Proving Temple's hypothesis for ¹A₁, ³A₁ and ³B₂ in He₂H₂⁴⁺ (T shape, R = 1.5 bohr)

Two electrons move in the continuum around fixed nuclei: H(1), H(2) and He(2) are each a distance R from He(1), with H(1) and H(2) opposite and He(2) at right angles to them, where R = 1.5. In atomic units Ĥ = h₁ + h₂ + 1/r₁₂, with h = −∇²/2 − 2/r_He(1) − 1/r_H(1) − 1/r_H(2) − 2/r_He(2). Energies omit the nuclear repulsion, 2·2/1.5 + 4/1.5 + 2·2/2.1213 + 1/3 ≈ 7.552. The point group is C2v, with He(1) at (0, 0, −0.50), H(1) at (0, 1.50, −0.50), H(2) at (0, −1.50, −0.50) and He(2) at (0, 0, 1.00). In each of the sectors ¹A₁ (totally symmetric), ³A₁ and ³B₂ (transforming like y), the levels are E₀ ≤ E₁ ≤ …, with each multiplet counted once. How much repulsion must a bound on E₁ keep for Temple's inequality to bound E₀?

Bounds are rounded outwards (lower ones and ρ down, upper ones up). Gaps and widths come from the printed numbers, and the gaps are rounded up.

For a normalized ψ of K symmetrized correlated Gaussians, λ = ⟨Ĥ⟩ is an upper bound and r = (Ĥ − λ)ψ is the residual. If λ < ρ ≤ E₁, then (Ĥ − E₀)(Ĥ − ρ) ≥ 0, which gives Temple's E₀ ≥ λ − ‖r‖²/(ρ − λ). Even with half its kinetic energy, h is certified to stay above −7.2. So with T the electrons' kinetic energy and any s > 0, Ĥ + c ≥ (T + s)/2 for c = 14.4 + s/2. Dividing the product by Ĥ + c discounts the residual's short wavelengths, and gives the weighted bound E₀ ≥ λ − μ(ρ + c)/(ρ − λ) for a certified μ ≥ 2⟨r|(T + s)⁻¹|r⟩. Both norms are rounded up far enough to cover the rounding of λ.

The states of h below −0.83 are counted by the eigenvalues above 1 of its Birman–Schwinger kernel. Expanding that in 2024 Sturmians, with a bound on the rest, shows that eigenvalue number 30 is at most 0.979, so there are only 29: 12×a₁ + 7×b₂ + 7×b₁ + 3×a₂. Gaussian orbitals |i⟩ approximate those, and 4×a₁ + 2×b₂ + a₂ + b₁ more, marked °, allow for correlation. Bounds on their residuals prove h ≥ Σ eᵢ|i⟩⟨i| − 0.83(1 − P), where P projects on all 37. These are the main ones used below, with their radius about the centre of charge, their mean inverse distance from each kind of centre (which shows where they sit) and their e:

orbital | √⟨r²⟩ | ⟨1/r_He(1)⟩ | ⟨1/r_H(1)⟩ | ⟨1/r_He(2)⟩ | e
1a₁ | 0.936 | 1.67 | 0.63 | 1.09 | −4.855
2a₁ | 1.21 | 1.16 | 0.54 | 1.71 | −3.899
1b₂ | 1.59 | 0.77 | 0.85 | 0.58 | −3.009
3a₁ | 2.0 | 0.81 | 0.81 | 0.50 | −2.461
4a₁ | 1.9 | 0.72 | 0.53 | 0.64 | −2.044
2b₂ | 2.1 | 0.54 | 0.54 | 0.65 | −1.931
5a₁ | 2.5 | 0.46 | 0.44 | 0.64 | −1.777
6a₁ | 2.5 | 0.56 | 0.41 | 0.54 | −1.690
3b₂ | 3.0 | 0.48 | 0.45 | 0.40 | −1.522
7a₁ | 3.6 | 0.40 | 0.39 | 0.33 | −1.284
7b₂ | 5.0 | 0.30 | 0.28 | 0.26 | −0.917
13a₁° | 2.8 | 1.00 | 0.66 | 0.54 | −0.721
16a₁° | 2.7 | 1.23 | 0.46 | 1.06 | −0.311

Without repulsion a configuration has its bare energy, the sum of its e. A state with an electron outside P is only known to lie above −4.855 − 0.83 = −5.685, a ceiling on every bound from these orbitals. Bazley's projection restores part of the repulsion: by Cauchy–Schwarz, 1/r₁₂ is at least the operator that is (Q r₁₂ Q)⁻¹ on a set Q of configurations and 0 elsewhere, so that replacement lowers every level. A bound is set either by an eigenvalue of the matrix inside Q or by something left outside. Q starts from the lowest two configurations. Each later step adds the lowest one outside if that holds the bound down, and otherwise the one that gains most at that step. The first few give a certificate: with their bare energies D on a diagonal and a rounded matrix M ≥ Q r₁₂ Q, completing squares in D + M⁻¹ − x leaves as many negative ones as there are eigenvalues below x. That is done with the exact M⁻¹ and shown rounded, without terms under 0.0005, and rounding M and x can leave it a little below the table's row for the same configurations. The conclusions use each table's last row, and not these short certificates. Each table also shows how far below λ the two bounds on E₀ fall with that ρ, rounded up.

¹A₁ has 16·17/2 (a₁⊗a₁) + 9·10/2 (b₂⊗b₂) + 8·9/2 (b₁⊗b₁) + 4·5/2 (a₂⊗a₂) = 227 configurations. With K = 256 (52 s), λ = −8.7174542, ‖r‖² = 0.101, s = 2, c = 15.4 and μ = 7.43×10⁻⁶.

added to Q | its bare energy | ρ set by | ρ | ρ − λ | Temple gap | weighted gap
nothing |  | 1a₁ 2a₁ | −8.754 | −0.0365458 | no bound | no bound
(1a₁)² | −4.855 − 4.855 = −9.710 | 1a₁ 2a₁ | −8.754 | −0.0365458 | no bound | no bound
1a₁ 2a₁ | −4.855 − 3.899 = −8.754 | Q's matrix | −7.827 | 0.8904542 | 0.114 | 0.0000632
1a₁ 6a₁ | −4.855 − 1.690 = −6.545 | Q's matrix | −7.815 | 0.9024542 | 0.112 | 0.0000625
1a₁ 16a₁° | −4.855 − 0.311 = −5.166 | Q's matrix | −7.804 | 0.9134542 | 0.111 | 0.0000618
2a₁ 3a₁ | −3.899 − 2.461 = −6.360 | (2a₁)² | −7.798 | 0.9194542 | 0.110 | 0.0000615
(2a₁)² | −3.899 − 3.899 = −7.798 | Q's matrix | −7.794 | 0.9234542 | 0.110 | 0.0000612
all 227 |  | Q's matrix | −7.709 | 1.0084542 | 0.101 | 0.0000567

In this order it takes two configurations to lift ρ above λ. For the first three, with x = −7.816:

rows of M | rows of M⁻¹, to four decimals | diagonal of D + M⁻¹ − x
1.201  −0.132  −0.001 | 0.8439  0.1027  0.0094 | −1.0501
−0.132  1.105  −0.218 | 0.1027  0.9335  0.0822 | −0.0045
−0.001  −0.218  2.477 | 0.0094  0.0822  0.4110 | 1.6820

The quadratic form is about 1.682(v₃ + 0.006v₁ + 0.049v₂)² − 1.050(v₁ − 0.097v₂)² + 0.0014v₂². Outside Q nothing is below (2a₁)² at −7.798, so E₁ ≥ −7.816, against the table's −7.815.

³A₁ has 16·15/2 (a₁⊗a₁) + 9·8/2 (b₂⊗b₂) + 8·7/2 (b₁⊗b₁) + 4·3/2 (a₂⊗a₂) = 190 configurations. With K = 256 (52 s), λ = −8.1061217, ‖r‖² = 0.0934, s = 2, c = 15.4 and μ = 4.73×10⁻⁶.

added to Q | its bare energy | ρ set by | ρ | ρ − λ | Temple gap | weighted gap
nothing |  | 1a₁ 3a₁ | −7.316 | 0.7901217 | 0.119 | 0.0000484
1a₁ 2a₁ | −4.855 − 3.899 = −8.754 | 1a₁ 3a₁ | −7.316 | 0.7901217 | 0.119 | 0.0000484
1a₁ 3a₁ | −4.855 − 2.461 = −7.316 | 1a₁ 4a₁ | −6.899 | 1.2071217 | 0.0774 | 0.0000334
1a₁ 4a₁ | −4.855 − 2.044 = −6.899 | Q's matrix | −6.827 | 1.2791217 | 0.0731 | 0.0000318
1a₁ 7a₁ | −4.855 − 1.284 = −6.139 | Q's matrix | −6.819 | 1.2871217 | 0.0726 | 0.0000316
1a₁ 13a₁° | −4.855 − 0.721 = −5.576 | Q's matrix | −6.811 | 1.2951217 | 0.0722 | 0.0000314
1b₂ 3b₂ | −3.009 − 1.522 = −4.531 | Q's matrix | −6.808 | 1.2981217 | 0.0720 | 0.0000314
all 190 |  | Q's matrix | −6.791 | 1.3151217 | 0.0711 | 0.0000310

Dropping the repulsion already gives ρ > λ. For the first three, with x = −6.827:

rows of M | rows of M⁻¹, to four decimals | diagonal of D + M⁻¹ − x
1.711  −0.050  0.007 | 0.5849  0.0143  −0.0016 | −1.3421
−0.050  2.044  −0.067 | 0.0143  0.4901  0.0163 | 0.0011
0.007  −0.067  2.006 | −0.0016  0.0163  0.4991 | 0.4271

The quadratic form is about −1.342(v₁ − 0.011v₂ + 0.001v₃)² + 0.427(v₃ + 0.038v₂)² + 0.0006v₂². Outside Q nothing is below 1a₁ 5a₁ at −6.632, so E₁ ≥ −6.827.

³B₂ has 16·9 (a₁⊗b₂) + 8·4 (b₁⊗a₂) = 176 configurations. With K = 256 (57 s), λ = −7.259351, ‖r‖² = 0.0822, s = 5, c = 16.9 and μ = 9.60×10⁻⁶.

added to Q | its bare energy | ρ set by | ρ | ρ − λ | Temple gap | weighted gap
nothing |  | 2a₁ 1b₂ | −6.908 | 0.351351 | 0.234 | 0.000274
1a₁ 1b₂ | −4.855 − 3.009 = −7.864 | 2a₁ 1b₂ | −6.908 | 0.351351 | 0.234 | 0.000274
2a₁ 1b₂ | −3.899 − 3.009 = −6.908 | 1a₁ 2b₂ | −6.786 | 0.473351 | 0.174 | 0.000206
1a₁ 2b₂ | −4.855 − 1.931 = −6.786 | Q's matrix | −6.399 | 0.860351 | 0.0956 | 0.000118
2a₁ 3b₂ | −3.899 − 1.522 = −5.421 | Q's matrix | −6.390 | 0.869351 | 0.0946 | 0.000117
4a₁ 2b₂ | −2.044 − 1.931 = −3.975 | Q's matrix | −6.387 | 0.872351 | 0.0943 | 0.000116
2a₁ 7b₂ | −3.899 − 0.917 = −4.816 | Q's matrix | −6.385 | 0.874351 | 0.0941 | 0.000116
all 176 |  | Q's matrix | −6.363 | 0.896351 | 0.0918 | 0.000113

Dropping the repulsion already gives ρ > λ. For the first three, with x = −6.4:

rows of M | rows of M⁻¹, to four decimals | diagonal of D + M⁻¹ − x
1.845  −0.109  0.030 | 0.5439  0.0301  −0.0061 | −0.9201
−0.109  1.949  −0.111 | 0.0301  0.5163  0.0263 | 0.0083
0.030  −0.111  2.143 | −0.0061  0.0263  0.4681 | 0.0821

The quadratic form is about −0.920(v₁ − 0.033v₂ + 0.007v₃)² + 0.0821(v₃ + 0.318v₂)² + 0.0009v₂². Outside Q nothing is below 1a₁ 3b₂ at −6.377, so E₁ ≥ −6.4, against the table's −6.399.

Below, E₀ is enclosed by λ and the smallest gap. Separate Ritz calculations bound E₁ from above. The width of E₀'s enclosure is given relative to the ionization energy (the ion's ground energy, from a separate trial function, less this level's upper bound: −4.852 + 8.717 = 3.865 for ¹A₁, −4.852 + 8.106 = 3.254 for ³A₁, −4.852 + 7.259 = 2.407 for ³B₂).

sector | leading configurations of E₀ → E₁ (uncertified) | E₀ | width | E₁ | E₁ − E₀
¹A₁ | (1a₁)² (94%) → 1a₁ 2a₁ (91%) | [−8.7175109, −8.7174542] | 0.0015% | [−7.709, −7.619] | [1.008, 1.099]
³A₁ | 1a₁ 2a₁ (over 99%) → 1a₁ 3a₁ (98%) | [−8.1061527, −8.1061217] | 0.00095% | [−6.791, −6.772] | [1.315, 1.335]
³B₂ | 1a₁ 1b₂ (98%) → 2a₁ 1b₂ (85%) | [−7.259464, −7.259351] | 0.0047% | [−6.363, −6.345] | [0.896, 0.915]

The second Ritz value of ψ's Gaussians, −6.755 in ³A₁ and −6.339 in ³B₂, is above E₁ and would be a false ρ. The lowest triplet is ³A₁, as the same methods give ³B₂ ≥ −7.259464, ³B₁ ≥ −6.809 and ³A₂ ≥ −6.093.